A moment bootstrap for the Kondo lattice model on the square lattice with flux π at n = 1/3

Spin-½ electrons move on an infinite two-dimensional lattice with sites A and B in each cell. Each site i also has a localized spin ½, labelled i′. Each cell's bonds, with the far end's cell offset in brackets, are of two types:
  α: A–B, B–A(1,0), with t = 1
  β: A–A(0,1), with t = 1; B–B(0,1), with t = −1
Each site has four bonds.

  H = −Σ_bonds t T_ij + Σ_sites J_K S_i·S_i′,

with T_ij = Σ_σ (c†_iσ c_jσ + h.c.), n_i = n_i↑ + n_i↓ and S_i the spin at i. Here J_K = −4. There are n = 1/3 electrons per site, or 2/3 per cell, and e is the ground-state energy per site. Which families of operators raise the lower bound on e most?

Bounds on e are rounded outwards (lower ones down, upper ones up). Gaps and percentages come from the rounded bounds.

For any operators O_a, the matrix ⟨O_a† O_b⟩ is positive semidefinite. The expectation values (moments) of a ground state averaged over the symmetries of H obey this. So the least energy of all symmetric moments that do, and that have the given density, is a lower bound, which a sum of squares certifies. Symmetries may change signs of c, so within a type a hopping on a bond of opposite t counts with a minus sign. Sites are named by position, so B10 is site B of cell (1,0). The equation of motion
  [c↑(A11), H] = −[c↑(B01) + c↑(A10) + c↑(B11) + c↑(A12)] − 2(S(A11′)·σ c(A11))↑
suggests which O to try, with σ the Pauli matrices.

Positive density matrices on single bonds, kept throughout, give e ≥ −1.66667. At that optimum the amplitudes g = ⟨c†_i↑ c_j↑⟩ around the unprimed orbital of a site have Σg² = 4 × 0.1667² ≈ 0.111, within Pauli's limit ⟨n↑⟩(1 − ⟨n↑⟩) = 0.167 × 0.833 ≈ 0.139. Operators are taken from windows: those of radius 0 to 2, counted in bonds, around the site A00 hold 1, 5 and 13 sites. Taking as O every c_i and c†_i in the largest window gives −1.24810. That optimum has Σg² = 4 × 0.114² ≈ 0.052. The orbital is empty, spin up, spin down or doubly occupied with probabilities 0.667, 0.1665, 0.1665 and 0, for which Cauchy–Schwarz allows 0.1665(√0.667 + √0)² ≈ 0.111. Adding b_iσ = (2n_i,−σ − 1)c_iσ and S_i′ c_i gives −1.17772. With windows of radius 0, 1 and 2 this bound is −1.66667, −1.27615 and −1.17772.

Upper bounds come from trial states. Uncorrelated sites, filled at random so as to minimize just the on-site terms, have energy −1/3. A Fermi sea among frozen local spins (a net spin of 0.67 per site) gives e ≤ −1.08168. Separate strips holding 3/4 of the bonds, in matrix-product states of bond dimension 41, give e ≤ −0.97938. A gap is the distance from a lower bound to −1.08168, relative to the energy −1/3 + 1.08168 ≈ 0.74835 gained over the uncorrelated sites.

Each round now tries every remaining family and keeps the best. One-site operators fill the window of radius 2, and the others that of radius 1, which has 4 bonds. Here a pair i, j is a bond; a triple i, j, k is any three connected sites; l is two bonds from i; ñ_i = n_i − 1. Adjoints and all spin components are included, and an index may be primed. A ground state also has ⟨[H, O]⟩ = 0, which is tried for number-conserving O of low degree whose equation needs no new moments. Trials above a size limit were skipped. Each entry is the rise of the rounded lower bound, in percent of the distance 0.09604 from −1.17772 to the upper bound, and 0 stands for anything under 0.05.
family | new moments at first | round 1 | round 2 | round 3 | round 4 | round 5 | round 6
{n_i, n_i², S_i S_i′, S_i, c†_i c_j} | 201 | 0 | 0 | 0 | 0 | 0 | 0
{c_i c_i, c_i c_j} | 28 | 0 | 0 | 0 | 0 | 0.1 | 0.1
ñ_i c_j | 72 | 0.8 | 0.4 | 0 | 0 | 0.1 | 0.2
S_i c_j | 208 | 21.1 | kept | kept | kept | kept | kept
c†_i c_j c_j | 71 | 0.1 | 0.3 | 0.3 | 0.2 | kept | kept
S_i S_j | 45 | 0 | 0.2 | 0.3 | 0.1 | 0.1 | kept
S_i b_j | 208 | 10.1 | 0.9 | kept | kept | kept | kept
ñ_i b_j | 72 | 1.9 | 0.2 | 0.1 | 0.1 | 0 | 0.1
c†_i c_j c_k | 453 | 0 | 0.1 | 0 | 0 | not tried | not tried
S_i c_l | 298 | 0 | 0.6 | 0.5 | kept | kept | kept
⟨[H, O]⟩ = 0 | 0 | 0 | 0.3 | 0 | 0.1 | 0.1 | 0.1
Once S_i c_j is in, the gain from S_i c_l grows from 0% to 0.6%. Most of what S_i b_j offered in round 1 is also supplied by S_i c_j. Most of what ñ_i b_j offered in round 1 is also supplied by S_i c_j.

In the ladder each row adds to those above it. The last columns are some uncertified means at one optimum. Sums and limits use their unrounded values.
added | moments | largest matrix | seconds for this solve alone | lower bound | gap | S_i·S_i′ | T_ij on α | T_ij on β | Σg² | its Cauchy–Schwarz limit
bonds only | 69 | 10 | <0.1 | −1.66667 | 78% | 0.083 | 0.667 | 0.667 | 0.111 | 0.111
c_i | 78 | 13 | <0.1 | −1.24810 | 22% | 0.083 | 0.457 | 0.457 | 0.052 | 0.111
{b_i, S_i′ c_i} | 141 | 39 | 0.1 | −1.17772 | 13% | 0.081 | 0.427 | 0.427 | 0.046 | 0.128
S_i c_j | 349 | 55 | 0.3 | −1.15746 | 10% | 0.079 | 0.421 | 0.421 | 0.044 | 0.131
S_i b_j | 568 | 71 | 0.9 | −1.15661 | 10% | 0.078 | 0.422 | 0.422 | 0.044 | 0.132
S_i c_l | 993 | 95 | 3 | −1.15611 | 9.9% | 0.078 | 0.422 | 0.422 | 0.044 | 0.132
c†_i c_j c_j | 1102 | 103 | 4 | −1.15588 | 9.9% | 0.078 | 0.421 | 0.421 | 0.044 | 0.131
S_i S_j | 1128 | 103 | 4 | −1.15576 | 9.9% | 0.078 | 0.422 | 0.422 | 0.044 | 0.132
ñ_i c_j | 1241 | 111 | 3 | −1.15556 | 9.9% | 0.078 | 0.421 | 0.421 | 0.044 | 0.132
all the others at once | 2101 | 155 | 10 | −1.15423 | 9.7% | 0.078 | 0.421 | 0.421 | 0.044 | 0.131

From the bound −1.15556 after round 6, leaving out c_i costs 0.08680; {b_i, S_i′ c_i} costs 0.05355; S_i c_j costs 0.01172; S_i b_j costs 0.00054; c†_i c_j c_j costs 0.00044; S_i S_j costs 0.00024; ñ_i c_j costs 0.00020; S_i c_l costs 0.00010.

The gap 0.07255 of the best bound splits among the terms of H by the difference of their uncertified means (each T as on the first bond of its type):
term | coefficient per site | mean in the bound | in the best trial state | part of the gap
S_i·S_i′ | −4 | 0.0781 | 0.0833 | −0.021
T_ij on α bonds | −1 | 0.4209 | 0.3740 | 0.047
T_ij on β bonds | −1 | 0.4209 | 0.3744 | 0.047

Result: −1.15423 ≤ e ≤ −1.08168, a gap of 9.7%.